Ground-state energy of soft matter in 4 dimensions with the flat-topped repulsion exp(−(r/0.85)³)

Identical classical particles lie in 4 dimensions at mean density 1, with the pair energy v(r) = exp(−(r/0.85)³). They may coincide. Bound e₀, the infimum of the energy per particle e over all periodic configurations, with any cell and any number of particles in it.

Bounds are rounded outwards (lower ones down, upper ones up). Unless stated otherwise, gaps come from the printed bounds.

Poisson summation gives, for any smooth and rapidly falling radial h,
e = [ĥ(0) − h(0)]/2 + ½ Σ n (v − h)(r) + ½ Σ m ĥ(k),
where n is the mean number of partners at distance r, m ≥ 0 is the Bragg intensity at |k| > 0 (1 for each reciprocal vector of a lattice), and transforms use exp(−2πik·x). The first term is Cohn and Kumar's bound if h ≤ v and ĥ ≥ 0. Numerically v̂(0) = 3.067, and v̂ dips to −0.028 at k = 1.08, so h = v isn't allowed. The D₄ crystal has its first Bragg shell at 1.189, and putting that at the dip would take (1.189/1.08)⁴ = 1.5 particles per site.

The best trial crystal from a wider scan, and four of its rivals, with each pair on a site costing v(0) = 1. Both v and e use the unrounded r, and e covers all shells, with the tail bounded.
crystal | per site | first three r (n) on other sites | v(r) | e, at most
D₄ | 2 | 1.414 (48), 2 (48), 2.449 (192) | 0.0100, 2.20×10⁻⁶, 4.0×10⁻¹¹ | 0.7400
D₄ | 1 | 1.189 (24), 1.682 (24), 2.06 (96) | 0.0647, 0.000433, 6.61×10⁻⁷ | 0.782
A₄ | 2 | 1.375 (40), 1.945 (60), 2.382 (120) | 0.0145, 6.26×10⁻⁶, 2.8×10⁻¹⁰ | 0.790
A₄* | 1 | 1.094 (10), 1.34 (20), 1.729 (20) | 0.119, 0.0200, 0.000220 | 0.796
A₄* | 2 | 1.301 (20), 1.593 (40), 2.057 (40) | 0.0278, 0.00138, 7.06×10⁻⁷ | 0.806
Thick alternating slabs of two crystals do better: D₄ with 2 per site (volume 0.94 per particle, e ≤ 0.7958) and D₄ with 1 per site (volume 1.19 per particle, e ≤ 0.5316). The lever rule gives them 19/25 and 6/25 of the particles, so e₀ ≤ 0.7324.

A certificate of degree 3. With x = 0.8πr² and y = πk²/0.8, the transform takes x, x², x³ times e⁻ˣ to 2 − y, 6 − 6y + y², 24 − 36y + 12y² − y³ times 0.8^(−2) e⁻ʸ. So
h = (0.998 + 0.178x + 0.137x² − 0.0305x³) e⁻ˣ has
ĥ = 0.8^(−2) (1.444 + 0.098y − 0.229y² + 0.0305y³) e⁻ʸ.
Interval arithmetic proves h ≤ v and ĥ ≥ 0. It's nearly tight at r = 0 (v = 1.000, h = 0.9980), r = 1.37 (v = 0.01519, h = 0.01506) and k = 1.1 (ĥ = 0.00015). With ĥ(0) = 2.2563 it gives e₀ ≥ 0.62.

Higher degrees, verified in the same way, with the best of five widths. Gaps are relative to the upper bound. The shells (uncertified) are the first with a weight over 0.001 in the relaxed optimum, the cheapest n, m ≥ 0 that obey Poisson's formula to that degree. No configuration need have them.
degree | x/πr² | r (n) | k (m) | lower bound | gap | seconds (for that width)
3 | 0.8 | 0 (0.54), 1.367 (46.7) | 1.102 (30.4) | 0.6350 | 13% | 0.04
7 | 0.8 | 0 (0.55), 1.346 (41.7), 2.162 (156) | 1.081 (26.9), 1.736 (101) | 0.6671 | 8.9% | 0.06
15 | 0.8 | 0 (0.55), 1.344 (41), 2.112 (119) | 1.079 (26.4), 1.696 (76.9) | 0.6708 | 8.4% | 0.09
27 | 1 | 0 (0.55), 1.343 (41), 2.11 (118) | 1.079 (26.4), 1.694 (75.8) | 0.6709 | 8.4% | 0.2
41 | 1.5 | 0 (0.55), 1.343 (41), 2.109 (117) | 1.079 (26.4), 1.694 (75.7) | 0.6709 | 8.4% | 0.3
So 0.6709 ≤ e₀ ≤ 0.7324.

The gap, from unrounded values, shell by shell in the best trial state (within a slab, m is multiplied by its density):
crystal, per site | shell | n or m | share of gap
D₄, 2 | r = 0 | 1 | under 0.1%
D₄, 2 | r = 1.393 | 48 | 7.5%
D₄, 2 | k = 1.016 | 25.5 | 28.5%
D₄, 2 | k = 1.436 | 25.5 | 20.3%
D₄, 1 | r = 1.242 | 24 | 9.9%
D₄, 1 | r = 1.757 | 24 | 5.2%
D₄, 1 | k = 1.139 | 20.2 | 2.9%
D₄, 1 | k = 1.61 | 20.2 | 0.3%
The density difference between the slabs, which is intensity near k = 0, supplies 19.5%. Farther shells supply 5.9%.

The last h also proves e₀ ≥ 1.1709ρ − 0.5 at every density ρ. If no two particles are closer than r₀, h ≤ v is only needed beyond it, and degree 41 gives e ≥ 0.6885 for r₀ = 0.2, e ≥ 0.7063 for r₀ = 0.3 and e ≥ 0.7428 for r₀ = 0.5. So no configuration that keeps all particles 0.5 apart can reach e₀.